Freezing one spin at a time: a lower bound for a 16-site piece of the square lattice in the Hubbard model

The sites, with one orbital each, lie on a square grid:

 1   2   3   4
 5   6   7   8   9  10  11
                12  13  14
                15  16

The 21 nearest-neighbour bonds are 1–2–3–4, 5–6–…–11, 12–13–14, 15–16, 1–5, 2–6, 3–7, 4–8, 9–12, 10–13, 11–14, 12–15 and 13–16. The Hamiltonian is H = −t Σ hᵢⱼ + U Σ nᵢ↑nᵢ↓, where hᵢⱼ = Σσ (c†ᵢσ cⱼσ + h.c.) hops along a bond. Here t = 1 and U = 1, so energies are in units of t.

We bound E₀, the lowest energy of this finite lattice model with 14 electrons, from below using only 16×16 matrices.

Bounds are rounded outwards (lower ones down, upper ones up), unless marked “about”. Gaps and percentages come from the printed numbers.

The one-electron levels are ±2.781, ±2.584, ±1.742, ±1.414, ±1.053, ±0.584, ±0.318 and 0 (twice), so 14 free electrons close a shell below a gap of 0.318. Minimizing the one-body part and the interaction separately gives about −20.95. From above, the best determinant found gives −17.813 and a matrix-product state of bond dimension 200 gives E₀ ≤ −18.073, a correlation energy of 0.260.

Every multiplet has a state with seven electrons of each spin. Write H = H↑ + H↓, where H↑ has the up spins' one-body terms and half of the interaction. The down electrons don't move in H↑ (a Falicov–Kimball model), so its minimum is found by freezing them on seven sites, raising those by 0.5, and filling the lowest seven levels. H↓ has the same minimum. There are 11,440 patterns, in 6,343 symmetry classes, and all were bounded in interval arithmetic in 0.4 s. These are the lowest eight and the highest two. A bond is cut if just one of its ends holds a frozen electron.

frozen on | equivalent patterns | bonds cut | moving electrons there | energy ≥
{10, 11, 12, 13, 14, 15, 16} | 1 | 2 | 2.34 | −9.2681
{1, 10, 11, 12, 13, 14, 15} | 2 | 6 | 2.28 | −9.2541
{8, 10, 11, 12, 13, 14, 15} | 2 | 7 | 2.29 | −9.2523
{1, 10, 11, 12, 13, 14, 16} | 2 | 6 | 2.25 | −9.2499
{8, 10, 11, 12, 13, 14, 16} | 2 | 7 | 2.26 | −9.2495
{3, 10, 11, 12, 13, 14, 15} | 2 | 7 | 2.30 | −9.2477
{7, 10, 11, 12, 13, 14, 15} | 2 | 7 | 2.30 | −9.2471
{6, 10, 11, 12, 13, 14, 15} | 2 | 7 | 2.30 | −9.2471
{1, 2, 3, 5, 6, 7, 9} | 1 | 5 | 3.19 | −8.8026
{2, 3, 4, 6, 7, 8, 9} | 1 | 4 | 3.22 | −8.7975

With {10, 11, 12, 13, 14, 15, 16} frozen, the filled levels are −2.677, −2.287, −1.685, −0.914, −0.912, −0.565 and −0.228, and the next is 0.399. No pattern cuts fewer than its two bonds. Before rounding, the filled levels add up to the table's first energy, so E₀ ≥ 2×(−9.2681) = −18.5362. That closes 84% of the distance from −20.95 to the upper bound and leaves 178% of the correlation energy.

Nothing yet makes the frozen and the moving electrons share one density, as the two spins do at Sᶻ = 0 in any multiplet. Adding Σ wᵢ(nᵢ↑ − nᵢ↓) to H↑ and subtracting it from H↓ leaves H unchanged, and keeps the halves mirror images. A moving electron now pays wᵢ and a frozen one −wᵢ. The table gives mean densities per spin and site for the pattern above, each rounded on its own, and tuned values of w, with w₁ = 0.

equivalent sites | frozen | moving | trial state | w
1 | 0 | 0.50 | 0.50 | 0
2 | 0 | 0.54 | 0.49 | 0
3 | 0 | 0.49 | 0.50 | 0.01
4 | 0 | 0.54 | 0.49 | −0.01
5 | 0 | 0.53 | 0.49 | 0
6 | 0 | 0.50 | 0.50 | 0.01
7 | 0 | 0.50 | 0.50 | 0.01
8 | 0 | 0.48 | 0.50 | 0.01
9 | 0 | 0.58 | 0.48 | 0.03
10, 12 | 1 | 0.33 | 0.38 | −0.04
11, 15 | 1 | 0.33 | 0.34 | −0.05
13 | 1 | 0.34 | 0.34 | −0.05
14, 16 | 1 | 0.34 | 0.38 | −0.04

lowest patterns now | bonds cut | filled levels' sum ≥ | Σw over the pattern | energy ≥
{1, 3, 6, 8, 10, 14, 15} | 18 | −9.2419 | −0.1 | −9.1419
{2, 5, 7, 9, 10, 14, 15} | 16 | −9.2317 | −0.09 | −9.1417
{2, 4, 5, 7, 9, 14, 15} | 17 | −9.2016 | −0.06 | −9.1416
{1, 3, 6, 8, 9, 14, 15} | 16 | −9.1715 | −0.03 | −9.1415
{1, 3, 6, 9, 10, 14, 15} | 16 | −9.2184 | −0.08 | −9.1384
{4, 5, 7, 9, 10, 14, 15} | 15 | −9.2373 | −0.1 | −9.1373

So E₀ ≥ 2×(−9.1419) = −18.2838, and the gap shrinks by 54%, to 81% of the correlation energy. For other U and electron numbers N the same steps give:

U | N | a lowest pattern at w = 0 | bonds cut | E₀ ≥ | with tuned w | E₀ ≤ (determinant)
−4 | 14 | {1, 3, 6, 9, 11, 13, 15} | 19 | −39.651 | −39.471 | −36.363
0.5 | 14 | {10, 11, 12, 13, 14, 15, 16} | 2 | −19.726 | −19.514 | −19.382
2 | 14 | {2, 4, 5, 10, 13, 14, 15} | 14 | −16.589 | −16.398 | −14.775
4 | 14 | {1, 4, 5, 10, 12, 14, 16} | 14 | −14.087 | −13.802 | −10.663
8 | 14 | {2, 4, 5, 11, 14, 15, 16} | 11 | −11.504 | −11.083 | −7.036
16 | 14 | {1, 4, 5, 11, 14, 15, 16} | 8 | −10.053 | −9.412 | −5.609
1 | 8 | {1, 3, 4, 5} | 5 | −16.383 | −16.208 | −16.014
1 | 10 | {1, 2, 4, 7, 14} | 10 | −17.984 | −17.774 | −17.543
1 | 12 | {4, 5, 11, 12, 14, 16} | 11 | −18.557 | −18.409 | −18.023
1 | 16 | {2, 4, 5, 7, 9, 11, 13, 15} | 21 | −17.915 | −17.915 | −17.141
1 | 18 | {1, 2, 3, 4, 5, 6, 7, 8, 9} | 2 | −16.537 | −16.284 | −15.813
1 | 20 | {1, 2, 3, 6, 7, 8, 9, 11, 12, 13} | 11 | −14.557 | −14.409 | −14.023